Onsager's bound for 16 line charges in a round harmonic trap

16 classical line charges (or point vortices) move in a plane, each of charge q = 1. A pair at distance r has the energy −qq′ ln r, and the trap gives each particle ρ²/2, where ρ is its distance from the centre. A charge 10 of the same sign is fixed at the centre. Enclose the lowest energy E₀.

Bounds are rounded outwards (lower ones down, upper ones up). Gaps come from the printed bounds.

Onsager's idea is to smear each charge over a disc of radius a. By Newton's theorem that can only lower the repulsions, and it adds the self-energy q²(1/8 − ½ ln a). The result is a charged fluid, whose energy is convex in its density, so it can't lie below the fluid's equilibrium.

The fluid. A layer that encloses the charge y balances at ρ² = y, and adds (y/2)(1 − ln y) per unit charge, whose integral is y²(3/8 − ¼ ln y). Here y runs from 10 to 26, so ρ runs from 3.1623 to 5.099 and the energy is −277.054.

Smearing also raises a particle's trap energy by (1/4)qa². The two costs are least at a² = q, when the disc has the fluid's density, and then total q²(3/8 − ½ ln a). So a = 1, and with the unrounded a each particle costs 0.375. Subtracting 6.000 gives E₀ ≥ −283.054.

The best of 300 numerical descents gives −283.054 ≤ E₀ ≤ −282.888. Its particles lie at these ρ:
fluid | crystal | 2a | median distance to the nearest particle
3.16–5.10 | 16 at 4.18 | 2.00 | 1.63

Overlapping discs account for 29.3% of the gap (uncertified, from unrounded values): 16 pairs within 2.00, the closest at 1.63. The rest is the smeared crystal's energy above the fluid's. Relative to Σq² = 16, the gap is 1.0%. Other shapes, each at its best size, do no better:
smearing | lower bound | gap
hollow rings | −283.827 | 5.9%
Gaussian clouds | −283.363 | 3.0%